Counting the bound states of the well e^(−r)/(r(1 + r))

In the continuum in three dimensions, H = −∇² + V(r) (ħ = 1, mass ½), with V(r) = −500e^(−r)/(r(1 + r)). For E = 0, −300 and −2000, limit the number N(ℓ) of levels below E with angular momentum ℓ, and the total Σ(2ℓ + 1)N(ℓ).

Limits and their constants are rounded outwards to the digits shown (lower ones down, upper ones up), before being turned into whole counts; bounds on q may have an extra margin. The tables' limits and the percentages come from the printed numbers.

In t = ln r, N(ℓ) counts the levels of −d²/dt² − q below −λ², where λ = ℓ + ½ and q = r²(E − V). At E = 0, q = 500r e^(−r)/(1 + r), which peaks at r ≈ 0.62. As q ≤ 102.95 ≤ 10.5², only ℓ ≤ 9 can count (Hardy). Each nodal interval needs its own share of ∫q₊^p dt, where q₊ = max(q, 0) (Bargmann for p = 1, otherwise Glaser–Martin–Grosse–Thirring):
∫q₊ dt ≈ 298.17, times 1/2, gives N ≤ 149.1/λ
∫q₊² dt ≈ 20996, times 3/16, gives N ≤ 3937/λ³
∫q₊⁴ dt ≈ 1.5475×10⁸, times 945/8192, gives N ≤ 17860000/λ⁷
∫√q₊ dt ≈ 44.259, times 2/π, gives N ≤ 28.18, as V is monotonic (Calogero–Cohn)
Solvable wells in t, with y ∝ r^b, give both limits. Morse's c + A(2y − y²) has ⌈(√A − √(λ² − c))/|b| − ½⌉ levels. Pöschl and Teller's c + Ay/(1 + y)² has ⌈(√(A + b²/4) − 2√(λ² − c))/b − ½⌉ levels. A negative count means none. Interval arithmetic proves:
(a) Aimed at ℓ = 6, y = (r/0.62)^(1/4) allows q ≥ −393.15 + 490(2y − y²), so N ≥ ⌈88.043 − 4√(λ² + 393.15)⌉.
(b) Aimed at ℓ = 0, y = (r/0.79)^(3/4) allows q ≥ −2.4 + 97(2y − y²), so N ≥ ⌈12.631 − 4√(λ² + 2.4)/3⌉.
(c) Aimed at ℓ = 6, y = (r/0.56)^(3/2) allows q ≤ 18.73 + 352y/(1 + y)², so N ≤ ⌈12.018 − 4√(λ² − 18.73)/3⌉ for λ² > 18.73.
(d) Aimed at ℓ = 0, y = (r/0.37)^(5/4) allows q ≤ 0.18 + 560y/(1 + y)², so N ≤ ⌈18.439 − 8√(λ² − 0.18)/5⌉.
The table has the three integral limits that depend on λ, which are to be rounded down, and the lettered ones, which are to be rounded up. Then come the range that all the limits prove, Calogero and Cohn's included, and the true N from a validated node count.
ℓ | p=1 | p=2 | p=4 | (a) | (b) | (c) | (d) | proved | N
0 | 298.2 | 31500 | 2290000000 | 8.70 | 10.46 | none | 18.02 | 11–19 | 14
1 | 99.4 | 1170 | 1050000 | 8.50 | 9.75 | none | 16.14 | 10–17 | 12
2 | 59.7 | 252 | 29300 | 8.10 | 8.70 | none | 14.50 | 9–15 | 11
3 | 42.6 | 91.9 | 2780 | 7.50 | 7.52 | none | 12.89 | 8–13 | 10
4 | 33.2 | 43.3 | 478 | 6.71 | 6.28 | 10.38 | 11.28 | 7–11 | 8
5 | 27.2 | 23.7 | 118 | 5.73 | 5.01 | 7.50 | 9.67 | 6–8 | 7
6 | 22.94 | 14.4 | 36.5 | 4.57 | 3.72 | 5.56 | 8.07 | 5–6 | 5
7 | 19.9 | 9.34 | 13.4 | 3.24 | 2.41 | 3.86 | 6.46 | 4 | 4
8 | 17.6 | 6.42 | 5.58 | 1.75 | 1.11 | 2.27 | 4.86 | 2–3 | 2
9 | 15.7 | 4.60 | 2.56 | 0.09 | −0.21 | 0.75 | 3.26 | 1 | 1
The total, 502, is bracketed by 11 + 30 + 45 + 56 + 63 + 66 + 65 + 60 + 34 + 19 = 449 and 19 + 51 + 75 + 91 + 99 + 88 + 78 + 60 + 51 + 19 = 631. For ℓ ≤ 9, Bargmann alone allows 2923, and all the integrals 1393. Numerically, as λ rises from ½, N drops at λ ≈ 0.554, 1.359, 2.136, 2.892, 3.631, 4.357, 5.070, 5.772, 6.466, 7.151, 7.829, 8.499, 9.164 and 9.822. These have Σλ ≈ 74.702 and Σλ³ ≈ 3936.7, which are 50% and 99.99% of their Lieb–Thirring limits, 149.1 and 3937.

At E = −300, q = 100r(5e^(−r)/(1 + r) − 3r), which peaks at r ≈ 0.27 and vanishes at 0.585. As q ≤ 59.3 ≤ 8.5², only ℓ ≤ 7 can count. The integrals are about 126.93, 5083.9, 1.2363×10⁷ and 25.466, so N ≤ 63.47/λ, 953.3/λ³, 1427000/λ⁷ and 16.22.
(a) Aimed at ℓ = 0, y = r/0.27 allows q ≥ 59(2y − y²), so N ≥ ⌈7.181 − λ⌉.
(b) Aimed at ℓ = 5, y = (r/0.23)^(5/2) allows q ≤ 21.64 + 172y/(1 + y)², so N ≤ ⌈4.770 − 4√(λ² − 21.64)/5⌉ for λ² > 21.64.
(c) Aimed at ℓ = 0, y = (r/0.27)^(3/4) allows q ≤ 0.05 + 60(2y − y²), so N ≤ ⌈9.828 − 4√(λ² − 0.05)/3⌉.
ℓ | p=1 | p=2 | p=4 | (a) | (b) | (c) | proved | N
0 | 126.94 | 7630 | 183000000 | 6.68 | none | 9.24 | 7–10 | 8
1 | 42.4 | 283 | 83600 | 5.68 | none | 7.86 | 6–8 | 7
2 | 25.4 | 61.1 | 2340 | 4.68 | none | 6.51 | 5–7 | 6
3 | 18.2 | 22.3 | 222 | 3.68 | none | 5.18 | 4–6 | 5
4 | 14.2 | 10.5 | 38.2 | 2.68 | none | 3.84 | 3–4 | 3
5 | 11.6 | 5.73 | 9.38 | 1.68 | 2.43 | 2.51 | 2–3 | 2
6 | 9.77 | 3.48 | 2.92 | 0.68 | 1.14 | 1.17 | 1–2 | 1
7 | 8.47 | 2.26 | 1.07 | −0.32 | 0.07 | −0.16 | 0 | 0
The total, 156, is bracketed by 7 + 18 + 25 + 28 + 27 + 22 + 13 = 140 and 10 + 24 + 35 + 42 + 36 + 33 + 26 = 206.

At E = −2000, q = 500r(e^(−r)/(1 + r) − 4r), which peaks at r ≈ 0.088 and vanishes at 0.178. As q ≤ 21.55 ≤ 5.5², only ℓ ≤ 4 can count. The integrals are about 43.532, 626.57, 199740 and 14.694, so N ≤ 21.77/λ, 117.5/λ³, 23050/λ⁷ and 9.36.
(a) Aimed at ℓ = 0, y = r/0.088 allows q ≥ 21(2y − y²), so N ≥ ⌈4.082 − λ⌉.
(b) Aimed at ℓ = 3, y = r/0.095 allows q ≤ 3.95 + 18(2y − y²), so N ≤ ⌈3.743 − √(λ² − 3.95)⌉ for λ² > 3.95.
(c) Aimed at ℓ = 0, y = r/0.13 allows q ≤ 0.02 + 32(2y − y²), so N ≤ ⌈5.157 − √(λ² − 0.02)⌉.
ℓ | p=1 | p=2 | p=4 | (a) | (b) | (c) | proved | N
0 | 43.6 | 940 | 2960000 | 3.58 | none | 4.68 | 4–5 | 4
1 | 14.6 | 34.9 | 1350 | 2.58 | none | 3.67 | 3–4 | 3
2 | 8.71 | 7.52 | 37.8 | 1.58 | 2.23 | 2.67 | 2–3 | 2
3 | 6.22 | 2.75 | 3.59 | 0.58 | 0.87 | 1.66 | 1 | 1
4 | 4.84 | 1.29 | 0.62 | −0.42 | −0.29 | 0.66 | 0 | 0
The total, 30, is bracketed by 4 + 9 + 10 + 7 = 30 and 5 + 12 + 15 + 7 = 39.